Choosing moments to bound the energy of a seven-site cluster with 11 bonds in the Hubbard model

The seven sites have one orbital each, and the 11 bonds are 1–2–…–7, 1–5, 2–5, 2–7, 3–7 and 4–6. The Hamiltonian is H = −t Σ hᵢⱼ + U Σ nᵢ↑nᵢ↓, where hᵢⱼ = Σσ (c†ᵢσ cⱼσ + h.c.) hops along a bond. Here t = −1 and U = 4, so energies are in units of |t|.

E₀ is the lowest energy of this finite lattice model with nine electrons. Which of 11 families of constraints raise a lower bound on it most?

Bounds are rounded outwards (lower ones down, upper ones up), and in the table of candidates, shares between 1.5% and 2% are rounded down. Unless stated otherwise, gaps and percentages come from the printed numbers.

The one-electron levels are −2 (twice), −1.236, 0, 1 (twice) and 3.236, so nine free electrons leave an open shell, with one in the two orbitals at 1, at a total of −9.47. With the interaction, the best determinant found gives E₀ ≤ 1.5508, and a Lanczos vector of spin 1/2 over 735 determinants gives E₀ ≤ 0.7468. Their difference, 0.8040, serves as the correlation energy.

A ground state chosen with total Sᶻ = ½ makes the matrix ⟨A†B⟩ positive semidefinite for A, B in any list of operators, and has ⟨A†(Σnᵢ − 9)⟩ = ⟨A†(Sᶻ − ½)⟩ = 0, so the least ⟨H⟩ under these conditions is a lower bound. The first list has 1, cᵢσ, nᵢ, nᵢ↑nᵢ↓, cᵢ↑cᵢ↓, the spins Sᵢ and their adjoints. Averaging over the four permutations of the sites that preserve H leaves 101 unknown moments, and the bound is −1.4722. No state has the optimal moments found. They make site 2 empty, single and double with probabilities p₀ = 0.000, p₁ = 0.802 and p₂ = 0.198, for which Cauchy–Schwarz limits √(⟨h₁₂⟩² + ⟨h₂₃⟩² + ⟨h₂₅⟩² + ⟨h₂₇⟩²) to √(8p₁)(√p₀ + √p₂) = 1.13, yet they have √(1.084² + 0.861² + 0.586² + 0.861²) = 1.73.

At site 3 the equations of motion are
  [c₃↑, H] = c₂↑ + c₄↑ + c₇↑ + 4n₃↓c₃↑,
  [n₃↓c₃↑, H] = 4n₃↓c₃↑ + (n₃↓c₂↑ − S⁻₃c₂↓ + c†₂↓c₃↑c₃↓) + (n₃↓c₄↑ − S⁻₃c₄↓ + c†₄↓c₃↑c₃↓) + (n₃↓c₇↑ − S⁻₃c₇↓ + c†₇↓c₃↑c₃↓).
They suggest some of these 11 candidates, each taken together with adjoints, spin-rotated images and i ↔ j:
- Hubbard operators: nᵢ↓cᵢ↑ on the 7 sites
- spin-flip hops: c†ᵢ↑cⱼ↓ on the 11 bonds
- singlet pairs: cᵢ↑cⱼ↓ − cᵢ↓cⱼ↑ on the 11 bonds
- spin-dressed electrons: Sᶻᵢcⱼ↑ + S⁻ᵢcⱼ↓ on the 11 bonds
- pair-dressed holes: c†ⱼ↓cᵢ↑cᵢ↓ on the 11 bonds
- spin-3/2 operators: S⁺ᵢcⱼ↓ on the 11 bonds
- spin twists: Sᵢ×Sⱼ on the 11 bonds
- distant charge dressings: nᵢcₖ↑ on the 10 pairs i, k two bonds apart
- distant pairs: cᵢσ cₖσ′ on the 10 pairs i, k two bonds apart
- two-site density matrices: ρ ⪰ 0 on the 11 bonds
- three-site density matrices: ρ ⪰ 0 on the 19 connected triples

Each round tries every candidate left. The table gives the share of the remaining gap that it closes, and the best is kept. A row ends when its family is kept. We stop after six rounds. Figures for sets whose bounds aren't printed use unrounded values.

candidate | round 1 | round 2 | round 3 | round 4 | round 5 | round 6
Hubbard operators | 61%
spin-flip hops | 3% | 0% | 3% | 1% | 0.4% | <0.1%
singlet pairs | 24% | 0% | 0% | 1% | 1.5% | 1.7%
spin-dressed electrons | 0% | 66%
pair-dressed holes | 38% | 12% | 17% | 20%
spin-3/2 operators | 0% | 5% | 24% | 14% | 12%
spin twists | 0% | 0% | 0.1% | 0% | 0% | 0%
distant charge dressings | 0% | 15% | 7% | 7% | 6% | 6%
distant pairs | 0% | 0% | 1% | 0% | <0.1% | 0%
two-site density matrices | 35% | 17% | 6% | 0% | 0% | 0%
three-site density matrices | 60% | 43% | 35%

round | added | moments | largest block | seconds for the kept set | E₀ ≥ | gap/correlation energy
1 | Hubbard operators | 141 | 8 | 0.07 | −0.1097 | 107%
2 | spin-dressed electrons | 381 | 13 | 0.2 | 0.4542 | 36%
3 | three-site density matrices | 1089 | 13 | 2.4 | 0.5562 | 24%
4 | pair-dressed holes | 1302 | 20 | 3.6 | 0.5941 | 19%
5 | spin-3/2 operators | 1679 | 27 | 7.5 | 0.6126 | 17%
6 | distant charge dressings | 2174 | 32 | 12 | 0.6212 | 16%

The spin-dressed electrons work together with the Hubbard operators: they raise the bound by under 0.001 in round 1, but by 0.5639 in round 2. Once the Hubbard operators are in, the gain from pair-dressed holes falls from 0.833 to 0.106. Leaving one family out of the final set multiplies its gap by 2.7 (Hubbard operators), 2.6 (spin-dressed electrons), 1.44 (three-site density matrices), 1.22 (pair-dressed holes), 1.14 (spin-3/2 operators) and 1.07 (distant charge dressings).

Here are some uncertified moments of the optima found, beside the symmetry-averaged trial state's. Spin correlations are left out where the energy needn't fix them yet.

moment | round 1 | round 2 | round 6 | trial state
⟨n₁⟩ | 1.264 | 1.255 | 1.278 | 1.296
⟨n₂⟩ | 1.298 | 1.276 | 1.286 | 1.293
⟨n₃⟩ | 1.285 | 1.298 | 1.288 | 1.280
⟨n₁↑n₁↓⟩ | 0.284 | 0.283 | 0.303 | 0.314
⟨n₂↑n₂↓⟩ | 0.332 | 0.330 | 0.342 | 0.357
⟨n₃↑n₃↓⟩ | 0.307 | 0.332 | 0.326 | 0.327
⟨h₁₂⟩ | −0.976 | −0.905 | −0.854 | −0.753
⟨h₂₃⟩ | −0.788 | −0.833 | −0.878 | −1.039
⟨h₂₅⟩ | −0.591 | −0.519 | −0.459 | −0.276
⟨h₃₄⟩ | −0.543 | −0.397 | −0.368 | −0.121
⟨h₃₇⟩ | −1.019 | −1.093 | −1.061 | −1.207
⟨S₁·S₂⟩ | – | −0.150 | −0.116 | −0.068
⟨S₂·S₃⟩ | – | −0.119 | −0.122 | −0.156
⟨S₂·S₅⟩ | – | −0.066 | −0.048 | −0.019
⟨S₃·S₄⟩ | – | −0.086 | −0.051 | −0.032

The mean occupations per one-electron orbital, each rounded on its own, are:

level | round 1 | round 2 | round 6 | trial state
−2.000 | 1.998 | 1.974 | 1.966 | 1.948
−1.236 | 1.956 | 1.919 | 1.917 | 1.921
0.000 | 1.589 | 1.711 | 1.669 | 1.831
1.000 | 0.699 | 0.665 | 0.693 | 0.628
3.236 | 0.060 | 0.093 | 0.096 | 0.097

With the multipliers checked in interval arithmetic, the families kept give 0.6212 ≤ E₀ ≤ 0.7468. For other values of U, here is the bracket with the first list and Hubbard operators, and the share of it that one more family closes.

U | −8 | −2 | 1 | 2 | 8 | 16
E₀ ≤ | −36.806 | −15.543 | −6.708 | −4.103 | 9.668 | 26.414
E₀ ≥ | −38.399 | −16.096 | −6.902 | −4.570 | 8.368 | 24.765
spin-flip hops | 0% | 0.4% | 14% | 3% | 0% | 0%
singlet pairs | 0% | 0% | 0% | 0% | 0% | 0%
spin-dressed electrons | 14% | 21% | 69% | 69% | 64% | 61%
pair-dressed holes | 22% | 24% | 48% | 25% | 8% | 6%
spin-3/2 operators | 1% | 1% | 17% | 11% | 3% | 3%
spin twists | 0% | 0% | 0% | 0% | 0% | 0%
distant charge dressings | 24% | 25% | 17% | 17% | 11% | 8%
distant pairs | 0% | 0% | 0% | 0% | 0% | 0%
two-site density matrices | 16% | 16% | 42% | 26% | 14% | 16%
three-site density matrices | 51% | 50% | 57% | 47% | 44% | 47%